Relaxation rate of a kinetically constrained three-state chain

In equilibrium the sites of an infinite chain independently hold 0, 1 or 2, with probabilities 1/4, 1/2 and 1/4. Site i is redrawn at rate 1 in the surroundings 0·0, 1·1, 1·2, 2·2 and at rate 2 in the surroundings 0·1, 1·0, 2·1 (the dot is site i), and is frozen otherwise. Bound the generator's gap Δ.

All bounds are rounded outwards (lower ones down, upper ones up). The percentage width comes from the printed bounds.

Minus the generator is H = Σhᵢ, where hᵢ = g(1 − average over site i), and the rate g depends on the context, which is written with a dot for that site. A site with 1 on its right is always mobile, so that string can spread to free any site, and only constants are invariant.

On 2 free sites (in parentheses) between fixed ones, the slowest blocks of H are
0(00,01,10,11,12,20,21,22)2 (and 1 more with this spectrum): [[3,0,−2,0,0,−1,0,0], [0,6,0,−4,0,0,−2,0], [−1,0,5,−2,−1,−1,0,0], [0,−2,−1,6,−1,0,−2,0], [0,0,−1,−2,3,0,0,0], [−1,0,−2,0,0,6,−2,−1], [0,−2,0,−4,0,−1,8,−1], [0,0,0,0,0,−1,−2,3]]/4, characteristic polynomial x(4x³ − 20x² + 29x − 11)(32x⁴ − 160x³ + 274x² − 190x + 45), eigenvalues 0, 0.528, 0.593, 0.862, 1.39, …
1(00,01,02,10,11,12,20,21,22)2: [[6,0,0,−4,0,0,−2,0,0], [0,3,0,0,−2,0,0,−1,0], [0,0,3,0,0,−2,0,0,−1], [−2,0,0,7,−2,−1,−2,0,0], [0,−1,0,−1,4,−1,0,−1,0], [0,0,−1,−1,−2,5,0,0,−1], [−2,0,0,−4,0,0,9,−2,−1], [0,−1,0,0,−2,0,−1,5,−1], [0,0,−1,0,0,−2,−1,−2,6]]/4, characteristic polynomial x(2x − 1)(2x − 3)(x − 2)(4x² − 16x + 13)(16x³ − 64x² + 73x − 24), eigenvalues 0, 1/2, 0.585, 1.12, (4 − √3)/2, …

A short certificate, checked exactly, is M = 0.45{h₁,h₂} + 0.55{h₂,h₃} + {h₁,h₃} + ΣᵢΣ_P aᵢ(P) g(P) Pᵢ ≥ 0, where h = Σg(P) P, with one projector P for each context:
context | g | a₁, a₂, a₃ | g − Σa
0·0 | 1 | 0.25, 0.35, 0.33 | 0.07
0·1 | 2 | 0.47, 1.05, 0.41 | 0.07
1·0 | 2 | 0.35, 1, 0.58 | 0.07
1·1 | 1 | 0.4, 0.2, 0.33 | 0.07
1·2 | 1 | 0.17, 0.49, 0.27 | 0.07
2·1 | 2 | 0.49, 1.03, 0.41 | 0.07
2·2 | 1 | 0.23, 0.4, 0.3 | 0.07
The anticommutators have total weight 1 at each distance up to 2, as in H², and farther terms commute and have products ≥ 0. So the translates of M add up to at most H² − 0.07H, and Δ ≥ 0.07.

Upper bounds. A test function Σₓe^(ikx)uₓ gives Δ ≤ f/S, its Dirichlet form over its variance, per site. Below, [w] is 1 where the string w occurs and 0 elsewhere. For u = [0] at k = 0, f sums probability × rate × |change|² over one direction of each move that contributes: 0(1→0)0 1/32 × 1/4 × 1; 0(1→0)1 1/16 × 1/2 × 1; 0(2→0)0 1/64 × 1/4 × 1; 0(2→0)1 1/32 × 1/2 × 1; 1(1→0)0 1/16 × 1/2 × 1; 1(1→0)1 1/8 × 1/4 × 1; 1(1→0)2 1/16 × 1/4 × 1; 1(2→0)0 1/32 × 1/2 × 1; 1(2→0)1 1/16 × 1/4 × 1; 1(2→0)2 1/32 × 1/4 × 1; 2(1→0)1 1/16 × 1/2 × 1; 2(1→0)2 1/32 × 1/4 × 1; 2(2→0)1 1/32 × 1/2 × 1; 2(2→0)2 1/64 × 1/4 × 1. S is the Fourier sum of the covariances at all distances. The best few distinct bounds from each length of string, with k the best multiple of π/2 or π/3 for each u:
u | mean | covariance at distance 0, 1, … | k | S | f | Δ ≤
[0] | 1/4 | 3/16 | 0 | 3/16 | 15/64 | 5/4
[02] | 1/16 | 15/256, −1/256 | π | 17/256 | 3/32 | 24/17
[12] | 1/8 | 7/64, −1/64 | π | 9/64 | 25/128 | 25/18
[022] | 1/64 | 63/4096, −1/4096, −1/4096 | π | 63/4096 | 47/2048 | 94/63
[121] | 1/16 | 15/256, −1/256, 1/256 | π | 19/256 | 15/128 | 30/19
Optimizing u on 1, 2, 3, 4, 5 sites (2, 6, 18, 54, 162 parameters, 0.1 s) gives Δ ≤ 5/4, 1.08, 0.833, 0.743, 0.676 at k = 0, 0, 0, π/2, π/2.

Lower bounds. Let εₘ be the least nonzero level of m consecutive terms with the worst fixed boundary. Terms more than 1 apart commute, so their products are ≥ 0, and ‖h‖ ≤ 2. Squaring the block and adding its translates, as Knabe did, then gives Δ ≥ (mεₘ − 2)/(m − 1), which no length below makes positive. More flexibly, a semidefinite program makes Σᵢⱼhᵢhⱼ/(m − |i − j|) − γΣhᵢ/m + Y⊗1 − 1⊗Y ≥ 0 on the block, where Y acts on the excited states of m − 1 terms, within each class of strings that they connect. Over all translates Y cancels and only distant products are missing, so H² ≥ γH and Δ ≥ γ.
m | largest matrix | εₘ ≥ | that boundary | unknowns in Y | γ | seconds
2 | 9 | 1/2 | 1…2 | 21 | fails (≈ −0.024) | 0.02
3 | 27 | 0.3448 | 0…2 | 292 | 0.167 | 0.09
4 | 81 | 0.3081 | 0…0 | 3057 | 0.214 | 6
5 | 243 | 0.2824 | 0…0 | – | not run | 0.3

What mattered at m = 3. Each version of that inequality is limited by a worst block state (uncertified), whose products at distance 0, 1, … add up to about the best γ, in units of its energy. With Y = 0 it has 26, 48, 26% of its energy on successive terms, whereas Y forces equal shares.
version | % of its energy in the leading contexts | products by distance | γ
Y = 0 | 0·0: 24, 2·2: 23, 2·1: 20, 1·0: 18, the rest: 15 | 1.450, −1.550, 0.004 | none
no products beyond distance 1 | 1·2: 21, 2·2: 17, 0·1: 15, 1·0: 14, the rest: 33 | 1.4268, −1.3692 | 0.0576
full | 1·2: 31, 2·2: 17, 1·0: 16, 0·0: 12, the rest: 24 | 1.364, −1.220, 0.024 | 0.167

So 0.214 ≤ Δ ≤ 0.676, a width of 68% of the upper bound.